Testing the largest local energy for a quartic potential in three dimensions

(a) A particle in three dimensions has H = −∇² + V with V = 9r⁴ (ħ²/2m = 1). E₀ is its lowest energy. The ground state has no node, so work among radial states. Here ∇²ψ = ψ″ + 2ψ′/r, with weight r². Let φ > 0 have −φ′/φ = W, where W = −3r². Prove or refute the claim E₀ ≤ sup Hφ/φ.
(b) A particle in three dimensions has H = −∇² + V with V = 9r⁴ (ħ²/2m = 1). E₀ is its lowest energy with angular momentum ℓ = 2. Writing ψ = r²Yf(r), with Y a spherical harmonic, makes f a radial function in 7 dimensions, with ∇²f = f″ + 6f′/r and weight r⁶. Let φ > 0 stand for f and have −φ′/φ = W, where W = −3r². Prove or refute the claim E₀ ≤ sup Hφ/φ.
(c) A particle in three dimensions has H = −∇² + V with V = 9r⁴ (ħ²/2m = 1). E₀ is its lowest energy with angular momentum ℓ = 3. Writing ψ = r³Yf(r), with Y a spherical harmonic, makes f a radial function in 9 dimensions, with ∇²f = f″ + 8f′/r and weight r⁸. Let φ > 0 stand for f and have −φ′/φ = W, where W = −3r² − r/2. Prove or refute the claim E₀ ≤ sup Hφ/φ.

Bounds are rounded outwards (lower ones down, upper ones up). Gaps and percentages come from the rounded numbers as printed.

(a) The local energy is U = Hφ/φ = V + div W − W², where div W = W′ + 2W/r. Here
  div W = −12r and W² = 9r⁴
  U = −12r
  −U = 12r ≥ 0
so sup U ≤ 0. That would bound E₀ if φ were a trial state, but it is not normalizable.

The other half of Barta's inequality, E₀ ≥ inf U, holds for any other W too, and needs no decay. With W = ar, U = 9r⁴ − a²r² + 3a, and inf U is largest near a = 3.00. For W = 3r,
  div W = 9 and W² = 9r²
  U = 9r⁴ − 9r² + 9
  U − 27/4 = 9r⁴ − 9r² + 9/4 = 9(r² − 1/2)² ≥ 0
so E₀ ≥ 27/4 = 6.75. That exceeds 0, so the claim is false.

Upper bound. The state ψ = e^(−ar²/2) has ⟨rⁿ⁺²⟩/⟨rⁿ⟩ = (n + 3)/(2a), and kinetic energy 3a/2. So ⟨H⟩ = 3a/2 + 135/(4a²), which has a minimum near a = 3.56, and a = 4 gives E₀ ≤ 6 + 135/64 = 519/64 < 8.11.

So 6.75 ≤ E₀ ≤ 8.11, a gap of 17% of the zero-point energy. Numerically (uncertified) E₀ ≈ 7.904. On the same scale the lower bound misses it by 15%, and the upper by 2.6%.

(b) The local energy is U = Hφ/φ = V + div W − W², where div W = W′ + 6W/r. Here
  div W = −24r and W² = 9r⁴
  U = −24r
  −U = 24r ≥ 0
so sup U ≤ 0. That would bound E₀ if φ were a trial state, but it is not normalizable.

With W = ar, U = 9r⁴ − a²r² + 7a, and inf U is largest near a = 3.98. For W = 4r,
  div W = 28 and W² = 16r²
  U = 9r⁴ − 16r² + 28
  U − 188/9 = 9r⁴ − 16r² + 64/9 = 9(r² − 8/9)² ≥ 0
so E₀ ≥ 188/9 > 20.88. That exceeds 0, so the claim is false.

Upper bound. The state f = e^(−ar²/2) has ⟨rⁿ⁺²⟩/⟨rⁿ⟩ = (n + 7)/(2a), and kinetic energy 7a/2. So ⟨H⟩ = 7a/2 + 567/(4a²), which has a minimum near a = 4.33, and a = 4 gives E₀ ≤ 14 + 567/64 = 1463/64 < 22.86.

So 20.88 ≤ E₀ ≤ 22.86, a gap of 8.8% of the height above the bottom of the well. Numerically (uncertified) E₀ ≈ 22.553. On the same scale the lower bound misses it by 7.4%, and the upper by 1.4%.

(c) The local energy is U = Hφ/φ = V + div W − W², where div W = W′ + 8W/r. Here
  div W = −30r − 9/2 and W² = 9r⁴ + 3r³ + r²/4
  U = −3r³ − r²/4 − 30r − 9/2
  −9/2 − U = 3r³ + r²/4 + 30r ≥ 0
so sup U ≤ −9/2 = −4.5. That would bound E₀ if φ were a trial state, but it is not normalizable.

With W = ar, U = 9r⁴ − a²r² + 9a, and inf U is largest near a = 4.33. For W = 4r,
  div W = 36 and W² = 16r²
  U = 9r⁴ − 16r² + 36
  U − 260/9 = 9r⁴ − 16r² + 64/9 = 9(r² − 8/9)² ≥ 0
so E₀ ≥ 260/9 > 28.88. That exceeds −9/2, so the claim is false.

Upper bound. Take f = χ = r e^(−3r²), so that f′/χ = 1/r − 6r. Averaging over the normalized χ², ⟨rⁿ⁺²⟩/⟨rⁿ⟩ = (n + 11)/12, so ⟨1/r²⟩ = 4/3, ⟨r²⟩ = 11/12 and ⟨r⁴⟩ = 143/144. Then
  kinetic = ⟨36r² − 12 + 1/r²⟩ = 33 − 12 + 4/3 = 67/3
  potential = ⟨9r⁴⟩ = 143/16
and E₀ ≤ 67/3 + 143/16 = 1501/48 < 31.28.

So 28.88 ≤ E₀ ≤ 31.28, a gap of 7.7% of the height above the bottom of the well. Numerically (uncertified) E₀ ≈ 31.042. On the same scale the lower bound misses it by 7.0%, and the upper by 0.77%.